Boundary terms in a cluster bound for the spinless model with two repulsions on the two-leg ladder at n = 1/3

Spinless fermions move on an infinite one-dimensional lattice with sites A and B in each cell. Each cell's bonds, with the far end's cell offset in brackets, are of three types:
  α (legs): A–A(1), B–B(1), with t = 1, V = 4
  β (rungs): A–B, with t = 1.5, V = 4
  γ (farther pairs): A–B(1), B–A(1), with t = 0, V = 2
Each site has five bonds.

  H = Σ_bonds [−t T_ij + V n_i n_j],

with T_ij = c†_i c_j + h.c. and n_i = c†_i c_i. There are n = 1/3 fermions per site, or 2/3 per cell, and e is the ground-state energy per site.

Take the cluster A0 B0 A1 B1 A2 B2 A3 B3 A4, with sites numbered 1 to 9 in that order. Sites are named by position, so B1 is site B of cell 1. Which equalities between the means of equivalent operators raise its lower bound on e most, once the weights of H's own terms are optimized?

Bounds are rounded outwards (lower ones down, upper ones up). Gaps and percentages come from the printed numbers.

Averaging a ground state over the lattice's symmetries keeps its energy and gives equivalent terms equal means. All sites are equivalent. So if a cluster operator h has the same total coefficient, for each type of term, as one cell of H − μ Σ n_i, then 2e − (2/3)μ = ⟨h⟩, which is at least the lowest level λ of h over all sectors of particle number. Each bound has its own best μ, and a cluster's means refer to a mixture of the lowest states of h with the right density. The cluster has the bonds α 13 24 35 46 57 68 79, β 12 34 56 78, γ 14 23 36 45 58 67 89. Equal weights give
  h = −(2/7)(T_13 + T_24 + T_35 + T_46 + T_57 + T_68 + T_79) − 0.375(T_12 + T_34 + T_56 + T_78) + (8/7)(n_1 n_3 + n_2 n_4 + n_3 n_5 + n_4 n_6 + n_5 n_7 + n_6 n_8 + n_7 n_9) + (n_1 n_2 + n_3 n_4 + n_5 n_6 + n_7 n_8) + (4/7)(n_1 n_4 + n_2 n_3 + n_3 n_6 + n_4 n_5 + n_5 n_8 + n_6 n_7 + n_8 n_9) − μ[(2/9)(n_1 + n_2 + n_3 + n_4 + n_5 + n_6 + n_7 + n_8 + n_9)],
and e ≥ −0.55900 at μ ≈ 4.43. The largest sector has 126 states. Some of the means that should agree are (uncertified)
  T_13 0.281, T_24 0.254, T_35 0.211, T_46 0.287, T_57 0.190, T_68 0.338, T_79 0.666;
  n_1 n_3 0.015, n_2 n_4 0.018, n_3 n_5 0.012, n_4 n_6 0.016, n_5 n_7 0.031, n_6 n_8 0.007, n_7 n_9 0.023;
  T_12 0.904, T_34 0.175, T_56 0.804, T_78 0.166;
  n_1 n_4 0.033, n_2 n_3 0.023, n_3 n_6 0.027, n_4 n_5 0.018, n_5 n_8 0.004, n_6 n_7 0.080, n_8 n_9 0.058;
  n_1 0.463, n_2 0.445, n_3 0.087, n_4 0.094, n_5 0.352, n_6 0.473, n_7 0.168, n_8 0.083, n_9 0.835.
The optimized weights, at μ = 3.77, round to
  h = −0.22 T_13 − 0.23 T_24 − 0.49 T_35 − 0.49 T_46 − 0.28 T_57 − 0.25 T_68 − 0.04 T_79 − 0.19 T_12 − 0.51 T_34 − 0.54 T_56 − 0.26 T_78 + 1.07 n_1 n_3 + 1.11 n_2 n_4 + 1.59 n_3 n_5 + 1.59 n_4 n_6 + 1.28 n_5 n_7 + 1.15 n_6 n_8 + 0.21 n_7 n_9 + 0.36 n_1 n_2 + 1.57 n_3 n_4 + 1.61 n_5 n_6 + 0.46 n_7 n_8 + 0.63 n_1 n_4 + 0.56 n_2 n_3 + 0.77 n_3 n_6 + 0.79 n_4 n_5 + 0.6 n_5 n_8 + 0.7 n_6 n_7 − 0.05 n_8 n_9 − 0.49 n_1 − 0.49 n_2 − 1.33 n_3 − 1.35 n_4 − 1.41 n_5 − 1.39 n_6 − 0.57 n_7 − 0.51 n_8.
With 0, 1, 2, … fermions the lowest levels are about 0.00, −2.42, −3.145, −3.143, −3.141, −2.89, −2.01, −0.30, 3.05, 8.46. The proved minimum gives e ≥ [−3.14457 + 3.77 × 2/3]/2 ≥ −0.31562. A separate certificate, not shown, has less rounded coefficients, and its own minimum over all particle numbers gives −0.31464.

Upper bounds come from trial states. Uncorrelated sites, filled at random, have energy 8/9. A Hartree–Fock state in a tripled cell (densities that differ by up to 0.38 on equivalent sites) gives e ≤ −0.23189. Matrix-product states of bond dimension 16, 40 and 100 give e ≤ −0.27116, −0.27193 and −0.27205. A gap is the distance from a lower bound to −0.27205, relative to the energy 8/9 + 0.27205 ≈ 1.16094 gained over the uncorrelated sites.

If operators F and G are equivalent in the lattice, a multiple of F − G may be added to h, and the best one forces ⟨F⟩ = ⟨G⟩. For the five types of operator whose means disagree most, among simple ones on up to three orbitals, imposing just the most violated relation gives
  T_58 − T_89, with mean 0.131: e ≥ −0.31381;
  T_39 − T_28, with mean 0.103: e ≥ −0.31411;
  T_59 − T_48, with mean 0.097: e ≥ −0.31337;
  n_1 T_58 − n_4 T_89, with mean 0.082: e ≥ −0.31293;
  n_4 T_19 − n_8 T_19, with mean 0.072: e ≥ −0.31301.
Each step below makes such trials and keeps the best, reoptimizing all coefficients. An arrow is a translation, and ~ another symmetry.
step | F | G | their sites | ⟨F⟩, ⟨G⟩ before | both after | lower bound | its rise as a share of the starting gap
1 | n_1 T_58 | n_4 T_89 | A0 A2 B3 ~ B1 B3 A4 | 0.089, 0.007 | 0.074 | −0.31293 | 4.0%
2 | T_69 | T_38 | B2 A4 ~ A1 B3 | −0.105, −0.170 | −0.147 | −0.31193 | 2.3%
3 | n_1 T_59 | n_9 T_15 | A0 A2 A4 ~ A4 A0 A2 | 0.024, −0.021 | 0.003 | −0.31098 | 2.2%
4 | n_8 T_49 | n_5 T_49 | B3 B1 A4 ~ A2 B1 A4 | −0.031, −0.058 | −0.051 | −0.31031 | 1.6%
5 | n_9 T_24 | n_2 T_79 | A4 B0 B1 ~ B0 A3 A4 | 0.155, 0.125 | 0.140 | −0.30985 | 1.1%
6 | n_9 T_14 | n_1 T_89 | A4 A0 B1 ~ A0 B3 A4 | 0.114, 0.091 | 0.106 | −0.30956 | 0.7%
7 | n_9 T_48 | n_7 T_26 | A4 B1 B3 → A3 B0 B2 | 0.015, −0.012 | 0.001 | −0.30912 | 1.0%
8 | n_8 T_49 | n_5 T_18 | B3 B1 A4 ~ A2 A0 B3 | −0.052, −0.080 | −0.057 | −0.30883 | 0.7%
9 | n_4 T_39 | n_1 T_28 | B1 A1 A4 ~ A0 B0 B3 | 0.034, 0.004 | 0.023 | −0.30835 | 1.1%

At step 9 the largest mismatch, 0.035 between T_18 and T_27, would have gained 0.00016, against 0.00048 for the one kept.

Optimizing the weights of H's terms imposes 32 relations and gives −0.31464. Whole families add to that:
family | more relations | lower bound | share of that gap closed
+ T_ij | 18 | −0.31186 | 6.5%
+ n_i n_j | 12 | −0.31338 | 3.0%
+ the families on up to two orbitals together | 30 | −0.31092 | 8.7%
The single families' largest mismatches at the optimized weights are T_58 0.239 against T_89 0.108; n_4 n_9 0.095 against n_1 n_8 0.068.

Result: −0.30835 ≤ e ≤ −0.27205, a gap of 3.1%. The lower bound comes from step 9, by a separate certificate that is not shown. The best mean-field energy found, −0.23189, is too high by 0.04016 to 0.07646.